Ground state of 3 logarithmic charges on the interval (0, 1) beside 2 fixed charges

3 classical unit charges move on the interval (0, 1), with the pair energy −ln|x − x′|. Each also has the energy U(x) = −2 ln|x| − 2 ln|x − 1|, from a charge 2 fixed at 0 and a charge 2 fixed at 1. Find the lowest energy E₀, and how close small clusters come to it from below.

Bounds are rounded outwards (lower ones down, upper ones up). Gaps come from the printed bounds.

With the order fixed, every term is convex, so the energy lies above its tangent plane and a stationary point is that sector's minimum. Following Stieltjes, let y = Π(x − x_i). The force on x_i from the other mobile charges is y″/(2y′), and must equal U′ = −2/x − 2/(x − 1). So (x² − x)y″ + (8x − 4)y′ vanishes at all 3 zeros of y, and is a multiple of y. The leading power fixes the factor as 30.

The operator acts as x ↦ 8x − 4, x² ↦ 18x² − 10x, x³ ↦ 30x³ − 18x². Matching powers from the top, each coefficient is the one before times −3/2, −5/11, −2/15, so y is proportional to the shifted Jacobi polynomial 22x³ − 33x² + 15x − 2, with zeros at 0.239, 0.5, 0.761.

The energy needs only symmetric functions. The discriminant Π(x_i − x_j)² is 2⁻⁴·3³·11⁻³, while |y(0)| = 11⁻¹ and |y(1)| = 11⁻¹. So
E₀ = 2 ln 2 − 1.5 ln 3 + 5.5 ln 11,
which lies between 12.926799 and 12.926800.

Cluster bounds, for comparison. Averaging over all subsets of m charges, E is 6/(m(m − 1)) times the mean energy of a subset in the weaker field tU, with t = (m − 1)/2. The same equation gives a subset's minimum. The last column is the gap per pair, relative to the unit coupling.
m | t | polynomial | best positions | minimum | factor | lower bound | gap
2 | 1/2 | 5x² − 5x + 1 | 0.276, 0.724 | 4.02359 | 3 | 12.070 | 29%